A band-filling lower bound for the infinite-U Hubbard model on the honeycomb bilayer at n = 1/4

Spin-½ electrons move on an infinite two-dimensional lattice with sites A, B, C and D in each cell, and the operators c are projected so that no site is doubly occupied. Each cell's bonds, with the far end's cell offset in brackets, are of two types:
  α: A–B, C–D, B–A(1,0), D–C(1,0), B–A(0,1), D–C(0,1)
  β (between the layers): A–C, B–D
Each site has four bonds.

  H = −Σ_bonds t T_ij,

with T_ij = Σ_σ (c†_iσ c_jσ + h.c.) and n_i = n_i↑ + n_i↓. Here t = 1. There are n = 1/4 electrons per site, or 1 per cell, and e is the ground-state energy per site. How well does Pauli's principle for the projected operators bound e?

Bounds are rounded outwards (lower ones down, upper ones up), and a tiny safety margin can shift even round values. Gaps come from the printed numbers.

All sites are equivalent, so a ground state averaged over lattice symmetries and spin rotations has ⟨n_iσ⟩ = 1/8. The projected operators obey {c_iσ, c†_jσ} = δ_ij (1 − n_i,−σ), so a level ε of the hopping matrix holds at most 7/8 of an electron of each spin. For any μ,
  e ≥ 0.25μ + 2 avg f(ε), with f = min(0, τ) and τ = (7/8)(ε − μ),
where avg is the mean over the levels.

At wave vector k the levels solve ε⁴ − (8 + 4 cos k₁ + 4 cos k₂ + 4 cos(k₁ − k₂))ε² + 10 + 12 cos k₁ + 12 cos k₂ + 2 cos 2k₁ + 4 cos(k₁ + k₂) + 12 cos(k₁ − k₂) + 2 cos 2k₂ + 4 cos(2k₁ − k₂) + 4 cos(k₁ − 2k₂) + 2 cos(2k₁ − 2k₂) = 0. Let w sum the products of t over the walks of j steps from A to each site. By j:
    1: 1 on B(−1,0), B(0,−1), B, C. Σw² = 4.
    2: 4 on A; 2 on D(−1,0), D(0,−1), D; 1 on A(−1,0), A(−1,1), A(0,−1), A(0,1), A(1,−1), A(1,0). Σw² = 34.
    3: 10 on C; 8 on B(−1,0), B(0,−1), B; 3 on C(−1,0), C(−1,1), C(0,−1), C(0,1), C(1,−1), C(1,0); 2 on B(−1,−1), B(−1,1), B(1,−1); 1 on B(−2,0), B(−2,1), B(0,−2), B(0,1), B(1,−2), B(1,0). Σw² = 364.
    4: 34 on A; 24 on 3 sites; 14 on 6 sites; 8 on 3 sites; 4 on 6 sites; 2 on 6 sites; 1 on 6 sites. Σw² = 4378.
    5: 106 on C; 86 on 3 sites; 50 on 6 sites; 38 on 3 sites; 21 on 6 sites; 10 on 6 sites; 5 on 6 sites; 3 on 6 sites; 2 on 3 sites; 1 on 6 sites. Σw² = 56224.
    6: 364 on A; 292 on 3 sites; 195 on 6 sites; 148 on 3 sites; 86 on 6 sites; 54 on 6 sites; 30 on 6 sites; 18 on 6 sites; 12 on 3 sites; 6 on 6 sites; 3 on 12 sites; 1 on 6 sites. Σw² = 752128.
The moment M_j = avg ε^j is (−1)^j w at the start, and M_2j = Σw². So M_2 = 4, M_4 = 34, M_6 = 364 and M_8 = 4378, and odd ones vanish.

A site's |t| add up to 4, so x = ε/4 lies in [−1, 1], and any polynomial p(x) ≤ f there gives a bound. It suffices that p ≤ 0 and p ≤ τ, which exact root isolation confirms. The mean of x^j is M_j/4^j.
  μ = −4: τ = 0.875ε + 3.5, p = −0.001, and −1 + 2(−0.001) gives e ≥ −1.0020.
  μ = −2.5: τ = 0.875ε + 2.1875, p = −0.744x⁴ + 0.727x³ − 0.016x² − 0.079x − 0.01, and −0.625 + 2(−0.01 − 0.016 × 0.25 − 0.744 × 17/128) gives e ≥ −0.8507.
  μ = −2.7: τ = 0.875ε + 2.3625, p = −0.474x⁶ + 0.851x⁵ − 0.334x⁴ − 0.117x³ + 0.066x² + 0.004x − 0.004, and −0.675 + 2(−0.004 + 0.066 × 0.25 − 0.334 × 17/128 − 0.474 × 91/1024) gives e ≥ −0.8230.
For the last, with each entry rounded from its exact value:
ε | τ | f | p
−4 | −1.138 | −1.138 | −1.484
−3 | −0.263 | −0.263 | −0.313
−2 | 0.613 | 0 | −0.030
−1 | 1.488 | 0 | −0.001
0 | 2.363 | 0 | −0.004
1 | 3.238 | 0 | −0.001
2 | 4.113 | 0 | −0.002
3 | 4.988 | 0 | −0.001
4 | 5.863 | 0 | −0.008

Upper bounds come from trial states. Uncorrelated sites, filled at random, have energy 0. A Fermi sea with one fixed spin direction on each site (a net spin of 0.12 per site) gives e ≤ −0.6522. Separate strips holding 7/8 of the bonds, in matrix-product states of bond dimension 120, give e ≤ −0.6534. A gap is the distance from a lower bound to −0.6534, relative to the energy 0.6534 gained over the uncorrelated sites.

Higher degrees use longer walks:
highest degree allowed | μ | lower bound | gap | seconds
2 | −4 | −1.0020 | 53% | 0.2
4 | −2.5 | −0.8507 | 30% | 0.2
6 | −2.7 | −0.8230 | 26% | 0.1
8 | −2.44 | −0.8024 | 23% | 0.2
12 | −2.42 | −0.7870 | 20% | 0.3
16 | −2.39 | −0.7821 | 20% | 0.3
24 | −2.32 | −0.7765 | 19% | 0.6

Without the projection, the degree-24 bound on the free band is −0.8016, a gap of 23%.

Anderson's bound instead spreads one cell of H − μN over equivalent terms of an operator h on the sites A00 B00 C00 D00 A01 A10, numbered from 1, and takes its lowest level over all particle numbers. Sites are named by position, so B10 is site B of cell (1,0). The best weights, at μ = −2.56, round to
  h = −2.01 T_12 − 3.17(T_25 + T_26)/2 − 0.82 T_34 − 0.61 T_13 − 1.39 T_24 + 1.59 n_1 + 4.69 n_2 + 0.91 n_3 + 1.3 n_4 + 1.75(n_5 + n_6)/2.
With 0, 1, 2, … electrons the lowest levels are about 0.00, −1.006, −1.008, −0.07, 1.27, 3.51, 10.24. The proved minimum gives e ≥ [−1.0084 − 2.56]/4 = −0.8921. A separate certificate, not shown, has less rounded coefficients, and its own minimum over all particle numbers gives −0.8918.
Below, n varies, and new upper bounds are from mean-field states.
n | no projection | degree 24 | cluster | upper bound
1/8 | −0.4486 | −0.4453 | −0.5001 | −0.3982
1/4 | −0.8016 | −0.7765 | −0.8918 | −0.6534
1/2 | −1.3133 | −1.1508 | −1.1578 | −0.8225
3/4 | −1.5975 | −1.0141 | −0.8637 | −0.6522
7/8 | −1.6483 | −0.6837 | −0.5001 | −0.3982
The cluster beats the degree-24 bound at n = 3/4 and 7/8.

Result: −0.7765 ≤ e ≤ −0.6534, a gap of 19%. The lower bound comes from band filling at degree 24, by a separate certificate that is not shown.